Torsional levels of (E)-1,3-pentadiene

Let φ be the C–C–C–C dihedral angle of (E)-1,3-pentadiene (SMILES C=C/C=C/C). In cm⁻¹, on 2π-periodic functions,

H = −(d/dφ)F(d/dφ) + V, F = 2.61 + 0.46 cos φ + 0.16 cos 2φ,
V = 1405 + 232 cos φ − 799 cos 2φ + 418 cos 3φ + 79 cos 4φ + 35 cos 5φ.

V was fitted to MP2/def2-TZVP energies along a relaxed scan (rms error 10 cm⁻¹), and F to the inverse reduced moment of inertia; the rounded numbers define H. Let E₀ < E₁ < … be the levels whose states are even in φ. Bound the ground level E₀ and the spacings above it, and find what they prove about the shape of (E)-1,3-pentadiene. All claims are about this model, not about experiment.

Bounds, including derived ones, the tabulated min U and any figure marked "at least", are rounded outwards (lower ones down, upper ones up). Percentages come from the printed numbers.

Between 0° and 180°, V peaks at 0° (1370.0) and 100° (2358.2). The well at 36° has V = 1117.70 and V″ = 3849.8, so its harmonic quantum is √(2·3.0323·3849.8) = 152.80 and its harmonic ground level 1194.10. The well at 180° has V = 0.00 and V″ = 6801.0, so its harmonic quantum is √(2·2.3100·6801.0) = 177.26 and its harmonic ground level 88.63.

For any S(φ), Barta's inequality with exp S gives E₀ ≥ min U, where U = V − (FS′)′ − FS′². A cosine series S makes U a polynomial in cos φ, whose minimum is checked by Sturm's theorem.

S = −25.8 cos φ gives U ≈ 563.0 + 90.2 cos φ + 4.5 cos 2φ + 488.4 cos 3φ + 105.6 cos 4φ + 35.0 cos 5φ, with the minima 63.5 at 55° and 59.6 at 180°.

S = −29.40812 cos φ + 2.121343 cos 2φ gives a U with the minima 113 at 68°, 87.53397 at 169° and 87.53397 at 180°.

S = −29.55124 cos φ + 2.06432 cos 2φ − 0.009445 cos 3φ gives a U with the minima 87.53502 at 68°, 87.53402 at 169° and 87.53404 at 180°.

cosines in S | best min U found | distance to the upper bound 87.535174, relative to the zero-point energy 87.5 | time
1 | 59.5 | 32% | 80 ms
2 | 87.5339 | 0.0015% | 100 ms
3 | 87.5340 | 0.0013% | 200 ms
4 | 87.535166 | 9.1×10⁻⁶% | 300 ms

Excited levels need another argument. Keep cos mφ for m ≤ M. Within the omitted waves H ≥ 2.28m², and only the first 5 of them couple back, so a finite matrix bounds every level from below. That floor passes E₄ only from m ≈ √(1190/2.28) = 22.8. The upper ends are Ritz values, and the results after this table use M = 42. Rows that would repeat the one above are left out.

M | E₀ | E₄ | time
6 | [−203, 160] | [268, 1644] | 8 ms
12 | [38, 91] | [582, 1319] | 10 ms
18 | [87.46, 87.58] | [855, 1190] | 20 ms
24 | [87.53510, 87.53525] | [1151, 1190] | 30 ms
30 | [87.535173, 87.535174] | [1189.765439, 1189.765440] | 30 ms

In this table Barta's bound with 4 cosines is passed at M = 30. The lowest harmonic level, 88.63, is too high by at least 1.0.

With E₁ in [429.3020, 429.3021], the spacing E₁ − E₀ is 341.76 to 341.77. The same truncation works in the other sector, where the bounds are subtracted before rounding. Among sin mφ, the lowest level is 173.02 to 173.03 above E₀. E₀ is about 1282.5 below the lowest peak, at 0°.

Which levels belong to the well at 36°? A Ritz vector's residual, over the certified distance to the neighbouring levels, bounds the error in any probability (Davis–Kahan), here by 3×10⁻⁵. The weights from 0° to 100°, with its symmetric images, are:

level | energy | weight
E₀ | [87.535173, 87.535174] | ≤ 0.001
E₁ | [429.3020, 429.3021] | ≤ 0.001
E₂ | [753.6476, 753.6477] | ≤ 0.001
E₃ | [1059.9630, 1059.9631] | ≤ 0.001
E₄ | [1189.765439, 1189.765440] | ≥ 0.999

So E₄ is the first of these levels to lie mostly in that range, and it is below the well's rim, 2358.2. That conformer of (E)-1,3-pentadiene is 1102.2 to 1102.3 cm⁻¹ above the ground level. Against the well at 180°, the minima alone would say 1117.70, and the harmonic levels 1105.47.

Gaps and ratios use the printed bounds unless stated. Intermediate decimals and uncertified values are each rounded from full precision.